Comparing nine minima of two electrons on six charges 2/3

Two electrons move in the continuum around fixed charges 2/3, 2/3, 2/3, 2/3, 2/3 and 2/3. In atomic units Ĥ has their kinetic energy and all Coulomb energies, including C/R among the centres. E(R) is the lowest level of the symmetry named:
(a) X(1), X(2), X(3), X(4), X(5) and X(6) lie on a line in that order, with spacing R: ¹Σg⁺ (totally symmetric) of D∞h
(b) X(1) and X(2) are the poles of a regular octahedron with every edge R, and X(3), X(4), X(5) and X(6) go round its equator: ¹A₁g of Oh
(c) X(2), X(3), X(4), X(5) and X(6) go round a regular pentagon, at a distance R from X(1) at its centre: ¹A₁′ of D5h
(d) X(1) is the apex of a pentagonal pyramid with every edge R, and X(2), X(3), X(4), X(5) and X(6) go round its base: ¹A₁ of C5v
(e) X(1), X(2), X(3), X(4), X(5) and X(6) go round a regular hexagon of side R: ¹A₁g of D6h
(f) X(2) and X(3) are the poles of a trigonal bipyramid and X(4), X(5) and X(6) its equator, all at a distance R from X(1) at its centre: ¹A₁′ of D3h
(g) A right triangular prism with every edge R has X(1), X(2) and X(3) at its base, and X(4), X(5) and X(6) above them in that order: ¹A₁′ of D3h
(h) X(1), X(2) and X(3) are one row of a square grid of spacing R, and X(4), X(5) and X(6) lie beside them in that order: ¹Ag of D2h
(i) X(1), X(2) and X(3) form an equilateral triangle of side 2R, and X(4), X(5) and X(6) are the midpoints of the sides opposite them, in that order: ¹A₁′ of D3h
How do their minima over R compare?

Bounds are rounded outwards (lower ones down, upper ones up). Differences between minima and their percentages come from the printed bounds.

At sizes chosen from an uncertified scan of each curve, correlated Gaussians give upper bounds. Lower bounds come from Bazley's projection of the repulsion, or from Temple's inequality weighted by the inverse kinetic energy, with Bazley's bound on the next level of the same symmetry. Near each minimum:

curve | C | enclosures of E at sizes R
(a) | 5·(4/9)/1 + 4·(4/9)/2 + 3·(4/9)/3 + 2·(4/9)/4 + (4/9)/5 ≈ 3.867 | [−0.4833482, −0.4832933] at 3.41, [−0.4834464, −0.4833920] at 3.5, [−0.4833563, −0.4832973] at 3.59
(b) | 12·(4/9)/1 + 3·(4/9)/1.414 ≈ 6.276 | [−0.50833000, −0.50832514] at 3.163, [−0.50833772, −0.50833308] at 3.18, [−0.50832979, −0.50832475] at 3.196
(c) | 5·(4/9)/1 + 5·(4/9)/1.1756 + 5·(4/9)/1.9021 ≈ 5.281 | [−0.50997032, −0.50996268] at 2.915, [−0.50998509, −0.50997646] at 2.94, [−0.50996941, −0.50996212] at 2.958
(d) | 10·(4/9)/1 + 5·(4/9)/1.618 ≈ 5.818 | [−0.4977026, −0.4976893] at 3.11, [−0.4977295, −0.4977153] at 3.14, [−0.4977058, −0.4976913] at 3.17
(e) | 6·(4/9)/1 + 6·(4/9)/1.732 + 3·(4/9)/2 ≈ 4.873 | [−0.45191378, −0.45190868] at 3.155, [−0.45192112, −0.45191642] at 3.17, [−0.45191328, −0.45190885] at 3.2
(f) | 5·(4/9)/1 + 6·(4/9)/1.414 + 3·(4/9)/1.732 + (4/9)/2 ≈ 5.100 | [−0.5351820, −0.5351445] at 2.67, [−0.5352458, −0.5352062] at 2.7, [−0.5351831, −0.5351477] at 2.75
(g) | 9·(4/9)/1 + 6·(4/9)/1.414 ≈ 5.886 | [−0.49752043, −0.49751616] at 3.058, [−0.49752671, −0.49752269] at 3.07, [−0.49751988, −0.49751541] at 3.089
(h) | 7·(4/9)/1 + 4·(4/9)/1.414 + 2·(4/9)/2 + 2·(4/9)/2.236 ≈ 5.210 | [−0.4847108, −0.4846989] at 3.03, [−0.4847362, −0.4847233] at 3.05, [−0.4847164, −0.4847033] at 3.095
(i) | 9·(4/9)/1 + 3·(4/9)/1.732 + 3·(4/9)/2 ≈ 5.436 | [−0.5075901, −0.5075686] at 3.09, [−0.5076345, −0.5076120] at 3.13, [−0.5075975, −0.5075742] at 3.17

Scaling lengths by R turns R²Ĥ into a kinetic energy plus R times a fixed potential, so R²E is concave and lies above its chords. The chords through those sizes bound the minimum, and chords through further ones, which are not listed, show that E is higher in the rest of the range given. Where that range is open at one end or both, bounds without the electrons' repulsion cover what remains. A minimum over less than all R may be only local.

curve | sizes solved | range | R at the minimum | minimum | above (f)
(a) | 13 | R ≤ 24 | 3.41 to 3.59 | [−0.483488, −0.4833920] | [0.0517182, 0.0518730] (±0.15%)
(b) | 12 | R ≤ 50 | 3.163 to 3.196 | [−0.5083386, −0.50833308] | [0.0268676, 0.02693192] (±0.12%)
(c) | 13 | R ≤ 45 | 2.915 to 2.958 | [−0.5099885, −0.50997646] | [0.0252177, 0.02528854] (±0.14%)
(d) | 12 | R ≤ 27 | 3.11 to 3.17 | [−0.497732, −0.4977153] | [0.0374742, 0.0375497] (±0.10%)
(e) | 13 | R ≤ 16 | 3.155 to 3.2 | [−0.4519276, −0.45191642] | [0.0832786, 0.08334858] (±0.042%)
(f) | 11 | R ≤ 32 | 2.67 to 2.75 | [−0.535265, −0.5352062] | —
(g) | 13 | R ≤ 45 | 3.058 to 3.089 | [−0.4975287, −0.49752269] | [0.0376775, 0.03774231] (±0.086%)
(h) | 12 | R ≤ 35 | 3.03 to 3.095 | [−0.484754, −0.4847233] | [0.0504522, 0.0505417] (±0.089%)
(i) | 11 | R ≤ 23 | 3.09 to 3.17 | [−0.507641, −0.5076120] | [0.0275652, 0.0276530] (±0.16%)

The minima are ordered (f) < (c) < (b) < (i) < (d) < (g) < (h) < (a) < (e). At R = 2.7, (f) is at least 0.0252177 below each of the others anywhere in its range. Nothing is proved about other shapes.